Lowest energy at 5 flux quanta per cell in a rectangular lattice with plane group p2gg

A spinless charge in the infinite plane has H = (−i∇ − A)² + V, with

V = −0.5 C₁ − 0.3 C₂ + 0.6 C₃
C₁ = cos x cos y
C₂ = cos 2x
C₃ = sin 2x sin y

The coordinates are the phases bᵢ·r of the cell's reciprocal basis, so ∇² = ∂x² + 2∂y², with energies in units of ħ²b₁²/2m. Reciprocal vectors G = (h, j) have integer entries, and |G|² = h² + 2j². Lengths are in units of 1/b₁. The field B = curl A is uniform, and B times the cell's area is 2π × 5. Bound the bottom E₀ of the spectrum.

Bounds are rounded outwards (lower ones down, upper ones up) unless marked ≈, and the factors exp(−X/2) and √(1 − exp(−X)) below are rounded up. Percentages come from the printed numbers.

The cell's area is 4π²/√2, so B ≈ 1.1253954, and without V the Landau levels are (2n + 1)B. Term by term V ≥ −(0.5×1 + 0.3×1 + 0.6×1) = −1.4, and subdividing the cell proves V ≥ v = −0.84. Hence E₀ ≥ B + v ≥ 0.285. By the diamagnetic inequality, E₀ is also at least its value with no field, which plane waves put above −0.050. To mix the two, let K = (−i∇ − A)² ≥ B and write H = 0.8K + (0.2K + V). The bracket is at least the bottom of −0.2∇² + V, which plane waves put above −0.246. So E₀ ≥ 0.8B − 0.246 ≥ 0.654, better than either.

Let P project on the lowest Landau level. It turns a wave exp(iG·r) into exp(−X/2) times a unitary, with X = |G|²/2B. These are the waves of V and V²:

wave | G² | sum of coefficients' sizes ≤ | X | exp(−X/2) ≤
C₁ | 3 | 1 | 1.333 | 0.514
C₂ | 4 | 1 | 1.777 | 0.412
C₃ | 6 | 1 | 2.67 | 0.264
C₄ = cos 2y | 8 | 1 | 3.55 | 0.170
C₅ = sin x sin 2y | 9 | 1 | 4.00 | 0.136
C₆ = cos 3x cos y | 11 | 1 | 4.89 | 0.087
C₇ = cos 2x cos 2y | 12 | 1 | 5.33 | 0.070
C₈ = cos 4x | 16 | 1 | 7.11 | 0.029
C₉ = sin 3x sin 2y | 17 | 1 | 7.55 | 0.023
C₁₀ = sin 4x sin y | 18 | 1 | 8.00 | 0.019
C₁₁ = cos 4x cos 2y | 24 | 1 | 10.7 | 0.005

So ‖PVP‖ ≤ 0.5×0.514 + 0.3×0.412 + 0.6×0.264 = 0.539. Each wave leaks out of the level with amplitude √(1 − exp(−X)), so the squared coupling to higher levels is at most (0.5×0.859 + 0.3×0.912 + 0.6×0.965)² ≤ 1.644. It's also at most ‖PV²P‖, and
V² = 0.1975 + 0.15 C₁ + 0.0625 C₂ − 0.0275 C₄ − 0.15 C₅ + 0.15 C₆ + 0.0625 C₇ − 0.045 C₈ − 0.15 C₉ − 0.18 C₁₀ + 0.09 C₁₁
makes that at most 0.1975 + 0.15×0.514 + 0.0625×0.412 + 0.0275×0.17 + 0.15×0.136 + 0.15×0.087 + 0.0625×0.07 + 0.045×0.029 + 0.15×0.023 + 0.18×0.019 + 0.09×0.005 ≤ 0.352. The two blocks of H are at least B − 0.539 ≥ 0.5863 and 3B + v ≥ 2.5361. The 2×2 matrix with that diagonal and squared coupling 0.352 gives E₀ ≥ 0.419, which is no improvement. From above, the level's Gaussian state damps each wave by exp(−X). Centred at (0, 0)π, where C₁ ≈ 1.00, C₂ ≈ 1.00 and C₃ ≈ 0, it gives E₀ ≤ 0.943.

The unitaries for (1, 0) and (0, 1) commute up to exp(±2πi × 1/5), so they reduce to 5×5 clock and shift matrices, times phases exp(iθ₁) and exp(iθ₂). Now let P keep N levels. At each θ, Ritz's method gives an upper bound. Any E < (2N + 1)B + v is a lower one if no eigenvalue falls below it on subtracting [PV²P − (PVP)²]/[(2N + 1)B + v − E] (Schur). The best state's energy is stationary in θ, so a grid of half-spacing δ misses it by at most ½Σ|V(G)|(|h| + |j|)²δ² ≈ 4.30δ², an allowance that the lower bounds include.

N | (2N + 1)B + v | E₀ ≥ | E₀ ≤ | width/(B − E₀) | allowance for θ | time
1 | 2.54 | 0.782 | 0.888 | 38% | 0.00058 | 1.0 s
2 | 4.79 | 0.832 | 0.869 | 13% | 0.00058 | 1.3 s
4 | 9.29 | 0.8445 | 0.8482 | 1.3% | 6.5×10⁻⁵ | 2.6 s
8 | 18.29 | 0.84532 | 0.84545 | 0.046% | 6.5×10⁻⁵ | 6.0 s
20 | 45.30 | 0.845334 | 0.845400 | 0.024% | 6.5×10⁻⁵ | 25 s

So 0.845334 ≤ E₀ ≤ 0.845400, and the lattice lowers the energy by between 0.279995 and 0.280062. The lowest level's upper bound alone finds 85% of the proved 0.279995. At other fields:

flux quanta | B | E₀ | B − E₀
0 | 0 | [−0.050, −0.049] | [0.049, 0.050]
3 | 0.6752 | [0.491, 0.492] | [0.183, 0.185]
5 | 1.1253954 | [0.845334, 0.845400] | [0.279995, 0.280062]
10 | 2.2508 | [1.798, 1.800] | [0.450, 0.453]